An off-centre donor in a parabolic dot and a magnetic field

The confinement has ω_x = 1, ω_y = 1 and ω_z = 1, and B = 1 lies along z. In effective atomic units and without spin, H = ½(p + A)² + ½x² + ½y² + ½(z − 3)² − 1/r, with A = (−½y, ½x, 0). Enclose E, the lowest level with L_z = m = 0, in the 3D continuum.

Bounds, including intermediate ones, are rounded outwards (lower ones down, upper ones up), and each ε up to which W ≥ 0 is proved is rounded down. Gaps and percentages come from the printed numbers.

In this sector H = H₀ − 1/r with H₀ = ½p² + 0.625ρ² + ½z² − 3z + 4.5, where ρ² = x² + y². Its transverse frequency is 1.118. Its spectrum in the sector starts at E₀ = 1.118 + 0.5·1 ≈ 1.618.

Dropping the harmonic terms leaves the Coulomb level n = 1, so E ≥ −1/2. By the diamagnetic inequality, 0.305(p + A)² − 1/r ≥ −0.5/0.61. The rest of H is at least 0.9664, so E ≥ 0.1467. Giving 0.305p² to the attraction puts its level n = 1 at −0.5/0.61. Then H₀ − 0.305p² starts at 1.6180·√0.39 ≥ 1.0104. Together, E ≥ 0.1907. From above, the trial function e^(−λr) with nℓ = 1s has ⟨H⟩ = 0.5λ² − λ + 4.5 + 1.75/λ², and λ = 1.7 gives E ≤ 4.8506.

To prove E ≥ ε, show that H − ε has no negative eigenvalue. For a share t of the kinetic energy, write H − ε = [t(p² + λ²)/2 − 1/r] + W. The bracket is diagonal in the Sturmians, which are Coulomb functions with the common exponent λ and ⟨1/r⟩ = 1. Its entries are tλn − 1, with n = radial nodes + ℓ + 1, so only the first few are negative. If W ≥ 0, then W ≥ WP(PWP)⁻¹PW for any projector P (Aronszajn), and with P on a few Sturmians that leaves a finite matrix. For one function φ, with w = ⟨s, Wφ⟩ on each Sturmian s, the determinant changes sign, so that one negative eigenvalue is lifted, if ⟨φ, Wφ⟩ + Σw²/(tλn − 1) < 0. Sturmians left out of a table have w = 0.

Take t = 0.26, λ = 2.2 and ε = 0.76. Then H₀ − 0.13p² starts at 1.6180·√0.74 ≥ 1.3918. That is at least ε + tλ²/2 = 1.3892, so W ≥ 0. For the single Sturmian φ with nℓ = 1s,
  Wφ = [1.628/r + 1.32 + 0.625ρ² + ½z² − 3z]φ.
The table has each operator's element between s and φ at λ = 1. By scaling, w is their sum with the weights 1.32/2.2 = 0.6, 0.625/2.2³ ≈ 0.058696, 0.5/2.2³ ≈ 0.046957 and −3/2.2² ≈ −0.61983, plus 1.628 for s = φ.
s (nℓ) | overlap | ρ² | z² | z | w | tλn − 1 | w²/(tλn − 1)
1s | 1 | 2 | 1 | 0 | 2.392 | −0.428 | −13.37
2s | −√2/2 | −3√2 | −3√2/2 | 0 | −0.7729 | 0.144 | 4.148
2p | 0 | 0 | 0 | √2 | −0.8766 | 0.144 | 5.336
3s | 0 | 2√3 | √3 | 0 | 0.2847 | 0.716 | 0.1132
3p | 0 | 0 | 0 | −√2/2 | 0.4383 | 0.716 | 0.2683
3d | 0 | −√6 | √6 | 0 | −0.02875 | 0.716 | 0.0012
4s | 0 | −1 | −1/2 | 0 | −0.08217 | 1.288 | 0.0052
4d | 0 | 1 | −1 | 0 | 0.01174 | 1.288 | 1.1e-4
The last column and ⟨φ, Wφ⟩ = 2.392 add up to −1.1 < 0. That lifts the bracket's only negative entry, so E ≥ 0.76.

Now P takes all Sturmians with n ≤ N. The upper bound is Rayleigh–Ritz's in the same shells, with its own λ, and both are checked in interval arithmetic.
N | functions | λ | t | lower | upper | gap/binding | seconds, given λ
1 | 1 | 2.3 | 0.25 | 0.73 | 4.9 | 12 | 0.01
2 | 3 | 2.1 | 0.18 | 1.06 | 3.4 | 6.8 | 0.01
3 | 6 | 2 | 0.152 | 1.18 | 2.5 | 3.8 | 0.01
5 | 15 | 2 | 0.128 | 1.254 | 1.62 | 1.1 | 0.01
7 | 28 | 2.5 | 0.0878 | 1.2709 | 1.360 | 0.26 | 0.02
10 | 55 | 2.5 | 0.0869 | 1.27457 | 1.2805 | 0.017 | 0.03
14 | 105 | 3 | 0.06448 | 1.274830 | 1.274934 | 3.0e-4 | 0.1
20 | 210 | 5 | 0.02577 | 1.2748347 | 1.27483995 | 1.5e-5 | 0.3
28 | 406 | 5 | 0.025 | 1.27483986630 | 1.27483986653 | 6.7e-10 | 0.4
λ and t are only roughly tuned in each row, so a row can do worse than an earlier bound. With E₀ ≈ 1.6180339887499, the binding energy obeys 0.34319412221 ≤ E₀ − E ≤ 0.34319412245, and relative gaps use its lower end. The earlier lower bounds fall short of the best upper one by 517% (free atom), 329% (diamagnetic inequality), 316% (shared kinetic energy) and 150% (one-function projection).

Keeping only the lowest angular momenta, at N = 20 and the same λ, with t searched afresh:
max ℓ | its weight in ψ at N = 28 (uncertified) | lower | upper
0 | 0.1104 | 0.2 | 4.8
1 | 0.2548 | 0.72 | 3.4
2 | 0.2619 | 0.93 | 2.4
3 | 0.1877 | 1.07 | 1.81
4 | 0.1056 | 1.16 | 1.53

At N = 20 and λ = 5, a small t leaves more Sturmians with tλn < 1, and a large t makes W ≥ 0 fail sooner:
t | 1/(tλ) | W ≥ 0 is proved up to ε = | lower
0.003 | 66.7 | 1.5781 | none found
0.006 | 33.3 | 1.5381 | none found
0.01 | 20.0 | 1.4849 | 1.27463
0.02577 | 7.76 | 1.2749 | 1.2748347
0.051 | 3.92 | 0.9387 | 0.938

The best Ritz function's moments (uncertified), with the first trial's in brackets, are ⟨1/r⟩ ≈ 0.352 (1.70), ⟨ρ²⟩ ≈ 0.879 (0.692), ⟨z²⟩ ≈ 8.79 (0.346) and ⟨z⟩ ≈ 2.87 (0).

Other levels, bounded the same way:
sector | level | lower | upper | level − E ≥ | ≤
m = −1 | 1 | 1.91254 | 1.91255 | 0.63770 | 0.63772
m = −2 | 1 | 2.54644 | 2.54645 | 1.27160 | 1.27162
m = −3 | 1 | 3.17787 | 3.17788 | 1.90303 | 1.90305

The sector's lowest level of H + gz is concave in g, and its slope is the mean ⟨z⟩. So the chords between lower bounds at ±g and E ≤ 1.27483986653 enclose that mean.
g | lower at g | lower at −g | mean ≥ | ≤
0.9 | 3.38544894924 | −1.74669365740 | 2.3 | 3.4
0.09 | 1.52904772918 | 1.01169608037 | 2.824 | 2.924
0.009 | 1.30066453407 | 1.24892585547 | 2.8694 | 2.8794